The transverse-field Ising model on an open chain of 11, at Γ = 3

With Pauli matrices on 11 sites, H = C − Γ Σ Xᵢ and C = Σ J ZᵢZⱼ over 10 bonds:
J = 1 on 1–2, 2–3, 3–4, 4–5, 5–6, 6–7, 7–8, 8–9, 9–10, 10–11
Bound the lowest energy E₀.

Bounds are rounded outwards (lower ones down, upper ones up), and the values g(b) are rounded down before they are summed. Errors come from the printed bounds.

C is least, −10, in 2 configurations, such as {2,4,6,8,10} down. So −10 − 11×3 = −43 ≤ E₀ ≤ −33, the energy with every X = 1. Give each site half of its bonds' energy, of size at most ½Σ|J|. Xᵢ anticommutes with that, so E₀ ≥ −2×√(3² + 0.5²) − 9×√(3² + 1²) ≥ −34.544.

No off-diagonal element is positive, so E₀ ≥ min Hψ/ψ over configurations, for any ψ > 0 (Barta). Take ψ = r^(C/2) with r = 0.849. If flipping site i raises C by 2bᵢ, then Hψ/ψ = Σ g(bᵢ) with g(b) = −b/2 − 3×0.849ᵇ, which is at least −3.163 at b = 2, −3.047 at 1, −3 at 0, −3.034 at −1, −3.163 at −2. The worst configuration at each value of C:
C | configurations | down spins of the worst | Hψ/ψ
−10 | 2 | {2,4,6,8,10} | 9g(2) + 2g(1) ≥ −34.561
−8 | 20 | {1,3,5,7,9} | 8g(2) + g(1) + g(0) + g(−1) ≥ −34.385
−6 | 90 | {2,4,6,8} | 7g(2) + g(1) + g(0) + g(−1) + g(−2) ≥ −34.385
−4 | 240 | {1,3,5,7} | 6g(2) + g(1) + g(0) + g(−1) + 2g(−2) ≥ −34.385
−2 | 420 | {2,4,6} | 5g(2) + g(1) + g(0) + g(−1) + 3g(−2) ≥ −34.385
0 | 504 | {1,3,5} | 4g(2) + g(1) + g(0) + g(−1) + 4g(−2) ≥ −34.385
2 | 420 | {2,4} | 3g(2) + g(1) + g(0) + g(−1) + 5g(−2) ≥ −34.385
4 | 240 | {1,3} | 2g(2) + g(1) + g(0) + g(−1) + 6g(−2) ≥ −34.385
6 | 90 | {2} | g(2) + g(1) + g(0) + g(−1) + 7g(−2) ≥ −34.385
8 | 20 | {1} | g(1) + g(0) + g(−1) + 8g(−2) ≥ −34.385
10 | 2 | {} | 2g(−1) + 9g(−2) ≥ −34.535
So Barta's bound is E₀ ≥ −34.561.

The eigenvector certifies −33.83807 ≤ E₀ ≤ −33.83806. It has mean X ≈ 0.97, and weight ≈ 0.0052 on the 2 minima of C. Optimized Barta and Rayleigh bounds, with sizes counted after symmetry, and errors from that upper end relative to the 0.83806 that it gains below −33:
  log ψ ∝ C (1 parameter): −34.546 (84%) and −33.8327 (0.64%)
  a weight per bond (5 parameters): −34.533 (83%) and −33.8327 (0.64%)
  + ZᵢZⱼ at distance 2 (10 parameters): −33.942 (12%) and −33.83792 (0.017%)
  + all ZᵢZⱼ (30 parameters, 0.2 s): −33.849 (1.3%) and −33.83806 (<0.01%)
Minimizing ⟨H⟩ subject only to ⟨O†O⟩ ≥ 0 needs no enumeration. It gives −33.849 (1.3%; 96 moments) with O spanned by 1 and single Paulis, −33.849 (1.3%; 161 moments) with bond ZZ too and −33.83809 (<0.01%; 777 moments, 0.4 s) with all bond strings.

The two simple lower bounds at other fields, each retuned:
Γ | anticommutation ≥ | r | Barta ≥ | E₀ ≤
0.25 | −10.40 | 0.345 | −10.45 | −10.20
1 | −14.97 | 0.642 | −15.00 | −13.65
10 | −110.48 | 0.9513 | −110.48 | −110.25